Two bosons and an impurity in a one-dimensional trap

Two identical bosons A of mass 2 and an atom B of mass 1 move on a continuous line, each in a harmonic trap with ħ = ω = 1. Pairs repel by gδ(x − x′), with g(AA) = 10 and g(AB) = 2. E is the second level of odd parity of the internal motion, without the centre of mass's ½.

Bounds are rounded outwards (lower ones down, upper ones up). Gaps come from the printed numbers.

In mass-scaled coordinates this is a plane oscillator, where a pair of reduced mass μ makes a δ line of strength γ = g√μ: 10√1 = 10.000 for AA and 2√(2/3) = 1.6330 for AB. Each ordering fills a wedge of angle φ, with cos²φ = 1 × (2/3)/2² = 1/6 (65.905°) for AAB and cos²φ = (2/3) × (2/3)/1² = 4/9 (48.190°) for ABA. Free levels are 2, 4, 4, 6, 6, 6, 8, 8, …, and hard cores on all three pairs give 3 + 180°/65.905° in AAB, so 4 ≤ E ≤ 5.732.

In the free states with (3, 0) and (1, 2) quanta along and across AA, √π V = 10.000 × [[1, 0], [0, 1/2]] + 2 × 1.6330 × [[0.1782, −0.1403], [−0.1403, 77/144]] ≈ [[10.582, −0.458], [−0.458, 6.746]], with eigenvalues 6.692 and 10.636, so first order estimates 4 + 6.692/√π = 7.776, beyond even the hard-core value.

Weinstein weakens each line by letting it act on only n Hermite modes. With G their free resolvent, each negative eigenvalue of 1/γ + G(ε) is a level lifted above ε. Take ε = 4.24 and the mode x exp(−x²/2), which leaves 2.74 for the motion across. On one line G = Γ(−1.12)/2Γ(−0.62) = −1.0706. Between lines whose directions differ by θ, √π G = Σⱼ C(2j, j) 4⁻ʲ cos²ʲ⁻¹θ (cos²θ − 2j sin²θ)/(2j + 2 − ε):
AA and AB, θ = 65.905°: √(1/6) × [−1/2.24 + (3/4)/0.24 − (19/96)/1.76 − (145/3456)/3.76 − 0.00823/5.76 + …], so the whole series gives G = 0.5881
AB and the other AB, θ = 180° − 48.190°: −√(4/9) × [−1/2.24 + (1/3)/0.24 − (8/27)/1.76 − (130/729)/3.76 − (70/729)/5.76 + …], so G = −0.2631.
On AA and the normalized sum of the AB modes (whose coupling to AA gains √2), 1/γ + G = [[0.1000 − 1.0706, 0.8317], [0.8317, 0.6124 − 1.0706 − 0.2631]], with eigenvalues −1.69 and −0.0050. Of three free levels under 4.24, one can stay, so E ≥ 4.24. At 4.29, [[−0.758, 0.658], [0.658, −0.420]] lifts one of three, too few.

Rayleigh–Ritz with polynomials in each wedge's polar coordinates gives upper bounds. Gaps are relative to the shift from 4, about 1.20.
n | trial functions | lower | upper | gap | time
1 | hard cores | 4.24 | 5.74 | 125% | 70 ms
2 | hard cores | 5.14 | 5.74 | 50% | 80 ms
4 | 40 | 5.1962 | 5.1987 | 0.21% | 90 ms
8 | 84 | 5.19833 | 5.19858 | 0.021% | 0.13 s
16 | 180 | 5.198544 | 5.198578 | 0.0028% | 0.24 s
32 | 288 | 5.1985727 | 5.1985780 | 0.00044% | 0.60 s
So 5.1985727 ≤ E ≤ 5.1985780. Eight modes give 4.144 without AA (whose trial ⟨V⟩ is 0.154) and 4.838 without AB (whose trial ⟨V⟩ is 0.176).

The same methods enclose the other low levels of this symmetry.
level | free | bounds (lower at n = 8) | all cores hard
lowest | 2 | [3.258781, 3.258844] | 1 + 180°/65.905° ≈ 3.731 in AAB
third | 4 | [5.600276, 5.600281] | 1 + 360°/65.905° ≈ 6.462 in AAB
fourth | 6 | [7.14933, 7.14994] | 5 + 180°/65.905° ≈ 7.731 in AAB
fifth | 6 | [7.212903, 7.212922] | 3 + 360°/65.905° ≈ 8.462 in AAB
sixth | 6 | [7.555443, 7.555468] | 1 + 360°/48.190° ≈ 8.470 in ABA

Scaling all couplings:
g(AA), g(AB) | lower at n = 16 | upper
1, 0.2 | 4.3397265 | 4.3397272
5, 1 | 4.952624 | 4.952643
20, 4 | 5.403153 | 5.403203
100, 20 | 5.652514 | 5.652576